Ground-state bootstrap of two planar rotors with antiferromagnetic coupling

The angles φⱼ have period 2π, and nⱼ = −i ∂/∂φⱼ has no cut-off. H = n₁² + 2n₂² + V, with
  V = −6 cos 2φ₁ + 6 cos(φ₁ − φ₂) + 2 cos 3φ₁ + cos 3φ₂.
Bound the ground energy E₀ on both sides.

Bounds are rounded outwards (lower ones down, upper ones up). Gaps and growth factors come from the printed numbers, and keep two significant digits.

The ground state is invariant under (φ₁, φ₂) → (−φ₁, −φ₂). For an angle θ, write i[H, θ] = 2κm with [θ, m] = i, and V′ = i[m, V]. The stationarity of m sin tθ is the recursion 2κt⟨m cos tθ m⟩ = ⟨V′ sin tθ⟩ − ½κt³⟨cos tθ⟩. For instance, at t = 1:
  θ = 3φ₁: κ = 9, m = (1/3)n₁, V′ = 4 sin 2φ₁ − 2 sin(φ₁ − φ₂) − 2 sin 3φ₁
    ⟨m cos θ m⟩ = (−2 + 4⟨cos φ₁⟩ − 9⟨cos 3φ₁⟩ − 2⟨cos(2φ₁ + φ₂)⟩ − 4⟨cos 5φ₁⟩ + 2⟨cos(4φ₁ − φ₂)⟩ + 2⟨cos 6φ₁⟩)/36
  θ = 2φ₁: κ = 4, m = 0.5n₁, V′ = 6 sin 2φ₁ − 3 sin(φ₁ − φ₂) − 3 sin 3φ₁
    ⟨m cos θ m⟩ = (6 − 3⟨cos φ₁⟩ − 4⟨cos 2φ₁⟩ − 3⟨cos(φ₁ + φ₂)⟩ − 6⟨cos 4φ₁⟩ + 3⟨cos(3φ₁ − φ₂)⟩ + 3⟨cos 5φ₁⟩)/16
  θ = φ₁ − φ₂: κ = 3, m = (n₁ − 2n₂)/3, V′ = 4 sin 2φ₁ − 6 sin(φ₁ − φ₂) − 2 sin 3φ₁ + 2 sin 3φ₂
    ⟨m cos θ m⟩ = (−6 + 4⟨cos(φ₁ + φ₂)⟩ − 3⟨cos(φ₁ − φ₂)⟩ − 2⟨cos(2φ₁ + φ₂)⟩ − 2⟨cos(φ₁ + 2φ₂)⟩ − 4⟨cos(3φ₁ − φ₂)⟩ + 6⟨cos(2φ₁ − 2φ₂)⟩ + 2⟨cos(4φ₁ − φ₂)⟩ + 2⟨cos(φ₁ − 4φ₂)⟩)/12

For a real periodic F, H is the local energy ε = (H exp F)/exp F plus a positive form in the operators ∂ⱼ − ∂ⱼF. Take
  F = 0.8 cos 2φ₁ − 0.53 cos(φ₁ − φ₂) − 0.06 cos 3φ₁ − 0.03 cos 3φ₂
  ∂₁F = −1.6 sin 2φ₁ + 0.53 sin(φ₁ − φ₂) + 0.18 sin 3φ₁
  ∂₂F = −0.53 sin(φ₁ − φ₂) + 0.09 sin 3φ₂
  ε = −1.72565 + 0.288 cos φ₁ − 2.8 cos 2φ₁ + 0.848 cos(φ₁ + φ₂) + 4.41 cos(φ₁ − φ₂) + 1.46 cos 3φ₁ − 0.0954 cos(2φ₁ + φ₂) − 0.0954 cos(φ₁ + 2φ₂) + 0.46 cos 3φ₂ + 1.28 cos 4φ₁ − 0.848 cos(3φ₁ − φ₂) + 0.42135 cos(2φ₁ − 2φ₂) − 0.288 cos 5φ₁ + 0.0954 cos(4φ₁ − φ₂) + 0.0954 cos(φ₁ − 4φ₂) + 0.0162 cos 6φ₁ + 0.0081 cos 6φ₂
A sum of squares proves ε ≥ −8.5, so E₀ ≥ −8.5. With more harmonics,
  F = 0.89 cos 2φ₁ − 0.16 cos(φ₁ + φ₂) − 0.81 cos(φ₁ − φ₂) − 0.14 cos 3φ₁ − 0.05 cos 3φ₂ − 0.06 cos 4φ₁ + 0.05 cos(3φ₁ − φ₂)
  ε = −2.76 + 0.6468 cos φ₁ + 0.063 cos φ₂ − 1.9399 cos 2φ₁ + 0.9978 cos(φ₁ + φ₂) + 3.5878 cos(φ₁ − φ₂) + 0.1296 cos 2φ₂ + 0.74 cos 3φ₁ − 0.3402 cos(2φ₁ + φ₂) − 0.0672 cos(2φ₁ − φ₂) − 0.243 cos(φ₁ + 2φ₂) − 0.048 cos(φ₁ − 2φ₂) + 0.1 cos 3φ₂ + 0.6162 cos 4φ₁ − 0.4792 cos(3φ₁ + φ₂) − 0.9302 cos(3φ₁ − φ₂) + 0.0384 cos(2φ₁ + 2φ₂) + 0.99215 cos(2φ₁ − 2φ₂) − 0.7476 cos 5φ₁ + 0.0672 cos(4φ₁ + φ₂) + 0.3402 cos(4φ₁ − φ₂) + 0.015 cos(3φ₁ + 2φ₂) + 0.048 cos(φ₁ + 4φ₂) + 0.243 cos(φ₁ − 4φ₂) − 0.339 cos 6φ₁ + 0.0384 cos(5φ₁ + φ₂) + 0.4614 cos(5φ₁ − φ₂) − 0.2025 cos(4φ₁ − 2φ₂) + 0.0225 cos 6φ₂ + 0.1008 cos 7φ₁ − 0.063 cos(6φ₁ − φ₂) − 0.015 cos(3φ₁ − 4φ₂) + 0.0288 cos 8φ₁ − 0.036 cos(7φ₁ − φ₂) + 0.01375 cos(6φ₁ − 2φ₂)
Now ε ≥ −7.88, so E₀ ≥ −7.88.

At level L, an operator O combines products of up to L of V's exponentials, and of up to L − 1 with one nⱼ. Every state has ⟨O†O⟩ ≥ 0, and the ground state is stationary and has ⟨O†[H, O]⟩ ≥ 0 too. The least and greatest ⟨H⟩ that they allow bound E₀, by exactly checked semidefinite duals. The gap is from the lower bound to the best trial energy, relative to the zero-point energy, E₀ − min V ≈ 6.06.

L | operators | lower, from ⟨O†O⟩ alone | lower | upper | gap | seconds
1 | 11 | −8.57 | −8.24 | none | 0.16 | 0.05
2 | 59 | −7.2467 | −7.2456 | −4.42 | 2.6×10⁻⁴ | 3

Trial states give E₀ ≤ −7.12 (a product state) and E₀ ≤ −7.2440 (all |nⱼ| ≤ 15). With constraints left out at level 2:

restriction | lower | distance from the best trial energy grows by
no exponential multiplies an nⱼ | −7.266 | ×14
no product of two exponentials | −7.49 | ×150
no new operator uses 3φ₁ | −7.260 | ×10
no new operator uses 2φ₁ | −7.323 | ×49
no new operator uses φ₁ − φ₂ | −7.47 | ×140

The constraints bound other means too. The last two columns are uncertified.

mean of | certified at level 2, with ⟨H⟩ ≤ the trial energy | an optimum of ⟨O†O⟩ ≥ 0 at level 1 | product state
cos(φ₁ − φ₂) | [−0.7464, −0.7429] | −0.78 | −0.72
cos 2φ₁ | [0.7685, 0.7701] | 0.77 | 0.78
cos 3φ₁ | [−0.5606, −0.5584] | −0.63 | −0.58
cos 3φ₂ | [0.0443, 0.0473] | −0.40 | 0.063
n₁² | [1.9825, 1.9909] | 1.49 | 2.03
n₁n₂ | [−0.1943, −0.1905] | −0.15 | 0 within 10⁻⁴
n₂² | [0.4589, 0.4689] | 0.45 | 0.47

The mean of cos 3φ₂ is provably positive, so that term is frustrated. Second-order perturbation theory gives −10.75, which is provably too low. The harmonic approximation min V + ½Σω, with min V ≈ −13.302 and ω ≈ 4.93, 9.82, gives −5.927, which is provably too high.